Spin-polarized electrons in the n = 1 Landau level at ν = 1/9 with Coulomb repulsion: bounds in the thermodynamic limit

Spin-polarized electrons are restricted to the n = 1 Landau level of the infinite plane, at filling ν = 1/9. In units of the magnetic length ℓ and e²/ℓ, the potential's Fourier transform is 2πf(q)/q with f = 1, the level's form factor is F(q) exp(−q²/4) with F = 1 − (1/2) q², and a uniform background cancels the q = 0 term. Bound e, the least energy per particle of a translation-invariant state.

Bounds are rounded outwards (lower ones down, upper ones up). Gaps come from the printed numbers.

A full level has the exchange energy −X, with X = ½∫ f F² exp(−q²/2) dq ≈ 0.469993 (rounded up), and uniform Hartree–Fock has e₀ = −νX ≈ −0.05222. Fourier components b_G of the local filling add Σ b_G² U(G)/(2ν), where U is the direct minus the exchange potential. These periodic states (the crystals are triangular), averaged over translations, bound e from above. Each shows its first shells with |b_G| > 0.002, with U at the unrounded G, and r collects the other shells and the rounding.
Stripes of wave number 0.95, G ≈ 0.95, 1.90, 2.85: e₀ + (9/2)·[2·0.109²·(−0.421) + 2·0.102²·(−0.442) + 2·0.092²·(−0.392) + r] ≤ −0.199, with r ≈ −0.007.
Electron crystal, G ≈ 0.90, 1.56, 1.80: e₀ + (9/2)·[6·0.091²·(−0.378) + 6·0.061²·(−0.489) + 6·0.050²·(−0.454) + r] ≤ −0.23784, with r ≈ −0.004741.
Two-electron bubbles, G ≈ 0.63, 1.10, 1.27: e₀ + (9/2)·[6·0.090²·0.061 + 6·0.057²·(−0.494) + 6·0.044²·(−0.517) + r] ≤ −0.141, with r ≈ −0.0072.
Three-electron bubbles, G ≈ 0.52, 0.90, 1.04: e₀ + (9/2)·[6·0.090²·0.452 + 6·0.057²·(−0.378) + 6·0.043²·(−0.471) + r] ≤ −0.042, with r ≈ −0.0072.

The pair projector on relative angular momentum m has the Fourier transform 4π L_m(q²) exp(−q²/2), with Laguerre's L_m. A positive-definite interaction costs at least its Hartree energy less its self-energy, which for that projector is ν − (−1)^m per particle. Pairs with even m don't occur, so their energies can be changed freely, and the others can be lowered. So add any pair energies w_m with w_m ≤ 0 for odd m and P(q) = f F² + 2q Σ w_m L_m(q²) ≥ 0 for q ≥ 0. Then e ≥ −X − (8/9) Σ_even w_m + (10/9) Σ_odd w_m.
With w₀, …, w₄ = −0.189, −0.064, −0.128, −0.029, 0, Σ w_m L_m(x) = −0.41 + 0.407 x − 0.215 x²/2! + 0.029 x³/3!, at x = q². An exact root count shows P ≥ 0, with local minima of 0.00064 at q ≈ 1.20 and 0.055 at q ≈ 2.64. So e ≥ −0.469993 + (−8/9)·(−0.317) + (10/9)·(−0.093) ≥ −0.29155.
With w₀, …, w₈ = −0.2922, −0.1292, −0.1841, −0.0683, −0.0325, −0.0161, −0.0068, −0.0026, 0, Σ w_m L_m(x) = −0.7318 + 0.9718 x − 0.9016 x²/2! + 0.5863 x³/3! − 0.306 x⁴/4! + 0.1115 x⁵/5! − 0.025 x⁶/6! + 0.0026 x⁷/7!, at x = q². An exact root count shows P ≥ 0, with local minima of 1.4×10⁻⁶ at q ≈ 0.99, 0.00040 at q ≈ 1.98, 0.017 at q ≈ 3.08 and 1.8 at q ≈ 4.32. So e ≥ −0.469993 + (−8/9)·(−0.5156) + (10/9)·(−0.2162) ≥ −0.25191.

The table gives nearly the best such bound, with w_m to six places, as more m are used, so its rows are separate certificates that can beat the more coarsely rounded working above. It also describes the dual optimum (uncertified): the rings where P = 0, which carry all its structure factor, and its pairs per particle in each channel, which would be 2/9 without correlations.
m ≤ | e ≥ | gap | first rings, q | pairs, m = 1, 3, … | time
0 | −0.47000 | 125% | – | – | 50 ms
2 | −0.47000 | 125% | – | – | 0.1 s
4 | −0.28999 | 28% | 1.20, 2.67 | 0, 0 | 0.3 s
6 | −0.26215 | 13% | 1.06, 2.22, 3.60 | 0, 0, 0 | 0.2 s
8 | −0.25169 | 7.5% | 0.98, 1.97, 3.08 | 0, 0, 0, 0 | 0.4 s
12 | −0.24531 | 4.0% | 0.92, 1.73, 2.58 | 0, 0, 0, 0 | 0.5 s
20 | −0.24448 | 3.6% | 0.90, 1.66, 2.43 | 0, 0, 0, 0 | 0.7 s
32 | −0.24436 | 3.5% | 0.90, 1.64, 2.22 | 0, 0, 0, 0 | 1 s
So −0.24436 ≤ e ≤ −0.23784, with the lower bound from the row m ≤ 32, whose own certificate isn't printed. Gaps are shares of e₀ − (−0.23784) = 0.18562, and include the trial state's error.

Other fillings, with m ≤ 20:
ν | e ≥ | e ≤ | best state tried
1/6 | −0.28829 | −0.27457 | electron crystal
1/4 | −0.33067 | −0.30259 | electron crystal
1/3 | −0.35448 | −0.31641 | electron crystal
2/5 | −0.36908 | −0.33228 | two-electron bubbles
1/2 | −0.38951 | −0.35336 | two-electron bubbles